Barta's bound for the XXZ model on a 12-site fragment of the triangular lattice

For 12 spins 1/2, H = Σ (−SᵢˣSⱼˣ − SᵢʸSⱼʸ + SᵢᶻSⱼᶻ) over 17 bonds: 1–2, 1–4, 1–5, 2–5, 3–4, 3–7, 4–5, 4–7, 5–8, 6–9, 6–10, 8–9, 8–11, 8–12, 9–10, 9–12, 11–12. Bound the lowest energy E with total Sᶻ = 0, and the step from E to the lowest energy with Sᶻ = 1.

Bounds are rounded outwards (lower ones down, upper ones up) unless marked “about”. Errors and the step's range come from the printed bounds.

Every exchange element is −1/2, though the graph has odd loops, so E ≥ min Hψ/ψ for any ψ > 0 on the 924 configurations with 6 spins down. If a counts antiparallel bonds, ψ = 1 has Hψ/ψ = 4.25 − a. As a is at most 13 and averages 17×2×6×6/(12×11) = 102/11, −8.75 ≤ E ≤ −5.022.

Take ψ = tᵃ with t = 1.28. Exchanging an antiparallel bond's spins adds −½t^(the change in a) to the diagonal energy. The worst configuration at each a:
a | configurations | down spins of the worst | Hψ/ψ
13 | 10 | {1,3,5,6,9,11} | −2.25 − ½(2 + 4t⁻¹ + 7t⁻²) ≥ −6.949
12 | 68 | {2,3,4,6,9,11} | −1.75 − ½(6 + 4t⁻¹ + 2t⁻²) ≥ −6.923
11 | 192 | {1,3,5,6,8,9} | −1.25 − ½(t² + 2t + 5 + 2t⁻¹ + t⁻²) ≥ −6.936
10 | 208 | {2,3,5,6,8,9} | −0.75 − ½(2t² + 4t + 4) ≥ −6.949
9 | 162 | {1,4,5,6,10,11} | −0.25 − ½(5t² + 2t + 2) ≥ −6.626
8 | 110 | {2,3,6,7,10,11} | 0.25 − ½(6t² + 2t) ≥ −5.946
7 | 100 | {1,2,5,6,8,9} | 0.75 − ½(t⁴ + t³ + t² + 2t + 2) ≥ −4.740
6 | 32 | {2,3,6,7,9,10} | 1.25 − ½(t⁴ + t³ + 3t² + t) ≥ −4.239
5 | 38 | {1,2,4,5,6,10} | 1.75 − ½(t⁶ + 4t²) ≥ −3.726
4 | 2 | {3,4,6,7,9,10} | 2.25 − ½(2t⁴ + 2t³) ≥ −2.532
1 | 2 | {1…5,7} | 3.75 − ½(t⁶) ≥ 1.550
So E ≥ −6.949. Raising t worsens the row a = 10, and lowering it a = 13. Numerically, those values of a hold 18% and 10% of the true state's weight.

For comparison, H is half the sum of the stars of 2, 3 and 4 bonds around every site, with the minima −(2 + 2)/4, −(3 + 2)/4 and −(4 + 2)/4, so E ≥ ½(−6×1 − 2×1.25 − 4×1.5) = −7.25.

The eigenvector certifies −6.47114 ≤ E ≤ −6.47113. Barta's and Rayleigh's bounds, each optimized, with parameters counted after symmetry and errors relative to that upper end:
  tᵃ (1 parameter): −6.949 (7.4%) and −6.161 (4.8%)
  a factor per bond (8 parameters): −6.735 (4.1%) and −6.319 (2.4%)
  + pairs at distance 2 (14 parameters, 0.1 s): −6.576 (1.6%) and −6.425 (0.71%)
  + all pairs (21 parameters): −6.556 (1.3%) and −6.4700 (0.017%)
Rayleigh's best t is about 1.478, and at its unrounded value Barta's bound is about −8.2.

With 5 spins down, such functions give [−6.238, −6.1021]. So by them alone the step lies between −6.238 + 6.47 = 0.232 and −6.1021 + 6.556 = 0.4539. That sector's eigenvector certifies [−6.10623, −6.10622], and the two eigenvectors narrow the difference to [0.3649, 0.36492].